The transverse-field Ising model on a 16-site fragment of the face-centred cubic lattice, at Γ = 1

With Pauli matrices on 16 sites, H = C − Γ Σ Xᵢ and C = Σ J ZᵢZⱼ over 35 bonds:
J = 2 on 1–8, 3–4, 3–5, 4–12, 5–13, 9–16, 12–14, 13–14
J = 1 on 1–6, 2–5, 2–7, 4–7, 4–10, 4–13, 6–8, 7–13, 9–11, 10–13, 10–15, 11–16, 12–15
J = −1 on 1–2, 1–5, 2–8, 3–10, 3–13, 4–14, 5–7, 5–8, 7–14, 9–12, 9–15, 10–12, 12–16, 15–16
Bound the lowest energy E₀.

Bounds are rounded outwards (lower ones down, upper ones up), and the values g(b) are rounded down before they are summed. Errors come from the printed bounds.

C is least, −27, in 32 configurations, such as {1,2,3,9,10,12,13} down, which frustrates 1–5, 2–8, 4–7, 6–8, 9–15, 10–13, 11–16, 12–16. So −27 − 16×1 = −43 ≤ E₀ ≤ −27. Give each site half of its bonds' energy, of size at most ½Σ|J|. Xᵢ anticommutes with that, so E₀ ≥ −2×√(1² + 1²) − 2×√(1² + 2²) − 6×√(1² + 2.5²) − 2×√(1² + 3²) − 4×√(1² + 4²) ≥ −46.274. That ignores frustration. Sharing out only 0.3C, and bounding the rest by C's minimum, E₀ ≥ −0.7×27 − 2×√(1² + 0.3²) − 2×√(1² + 0.6²) − 6×√(1² + 0.75²) − 2×√(1² + 0.9²) − 4×√(1² + 1.2²) ≥ −39.760.

No off-diagonal element is positive, so E₀ ≥ min Hψ/ψ over configurations, for any ψ > 0 (Barta). Take ψ = r^(C/2) with r = 0.741. If flipping site i raises C by 2bᵢ, then Hψ/ψ = Σ g(bᵢ) with g(b) = −b/2 − 0.741ᵇ, which is at least −4.091 at b = 8, −3.166 at 6, −2.724 at 5, −2.302 at 4, −1.907 at 3, −1.55 at 2, −1.241 at 1, −1 at 0, −0.85 at −1, −0.822 at −2, −0.958 at −3, −1.317 at −4, −1.977 at −5, −3.041 at −6, −7.002 at −8. The worst configuration at 9 of the 30 values of C:
C | configurations | down spins of the worst | Hψ/ψ
−27 | 32 | {1,2,3,9,10,12,13} | 6g(6) + 4g(3) + 2g(2) + 2g(1) + 2g(0) ≥ −34.206
−25 | 48 | {2,3,6,9,10,12,13} | g(8) + 5g(6) + 3g(3) + 2g(2) + g(1) + 2g(0) + 2g(−1) ≥ −33.683
−23 | 98 | {1,4,5,7,8,11,14,15} | 2g(8) + 4g(6) + 2g(3) + 2g(2) + 2g(0) + 4g(−1) ≥ −33.16
−7 | 4396 | {1,4,7,8,11,14,15} | g(8) + 2g(6) + g(3) + 4g(2) + g(1) + g(0) + 2g(−1) + g(−2) + 2g(−3) + g(−8) ≥ −32.211
−5 | 4734 | {2,3,5,9,10,12,13} | 3g(6) + 2g(3) + 3g(2) + 2g(1) + g(0) + 2g(−2) + 2g(−5) + g(−8) ≥ −34.044
3 | 6860 | {1,4,6,7,8,10,11,14,15} | 2g(6) + 2g(4) + g(2) + g(1) + g(0) + 2g(−1) + 3g(−2) + g(−3) + 2g(−5) + g(−8) ≥ −30.807
13 | 1670 | {1,4,7,8,12,14,15} | 5g(2) + 2g(1) + 3g(−2) + 2g(−3) + 2g(−5) + 2g(−8) ≥ −32.572
17 | 550 | {1,4,6,7,8,12,14,15} | 4g(2) + 2g(1) + 4g(−2) + 4g(−5) + 2g(−8) ≥ −33.882
31 | 2 | {2,3,4,5,7,10,12,13,14,15} | 2g(−1) + 4g(−2) + 2g(−4) + 4g(−5) + 4g(−6) ≥ −27.694
The other 21 values of C give at least −33.521, so Barta's bound is E₀ ≥ −34.206.

The eigenvector certifies −32.23358 ≤ E₀ ≤ −32.23357. It has mean X ≈ 0.48, and weight ≈ 0.50 on the 32 minima of C. Optimized Barta and Rayleigh bounds, with sizes counted after symmetry, and errors from that upper end relative to the 5.23357 that it gains below −27:
  log ψ ∝ C (1 parameter): −34.185 (37%) and −31.554 (13%)
  a weight per bond (15 parameters, 0.4 s): −32.855 (12%) and −32.018 (4.1%)
  + ZᵢZⱼ at distance 2 (30 parameters, 0.7 s): −32.605 (7.1%) and −32.178 (1.1%)
  + all ZᵢZⱼ (50 parameters, 0.5 s): −32.557 (6.2%) and −32.188 (0.87%)
  + any function of each bᵢ (72 parameters, 36 s): −32.277 (0.83%) and −32.2278 (0.11%)
Minimizing ⟨H⟩ subject only to ⟨O†O⟩ ≥ 0 needs no enumeration. It gives −32.643 (7.8%; 157 moments) with O spanned by 1 and single Paulis and −32.643 (7.8%; 484 moments, 0.2 s) with bond ZZ too.

The two simple lower bounds at other fields, each retuned, with wC shared out among the sites and the rest bounded by C's minimum:
Γ | w | anticommutation ≥ | r | Barta ≥ | E₀ ≤
0.25 | 0.05 | −30.24 | 0.602 | −28.28 | −27.74
3 | 0.85 | −65.26 | 0.867 | −58.32 | −53.82
10 | 1 | −166.31 | 0.9515 | −163.88 | −161.49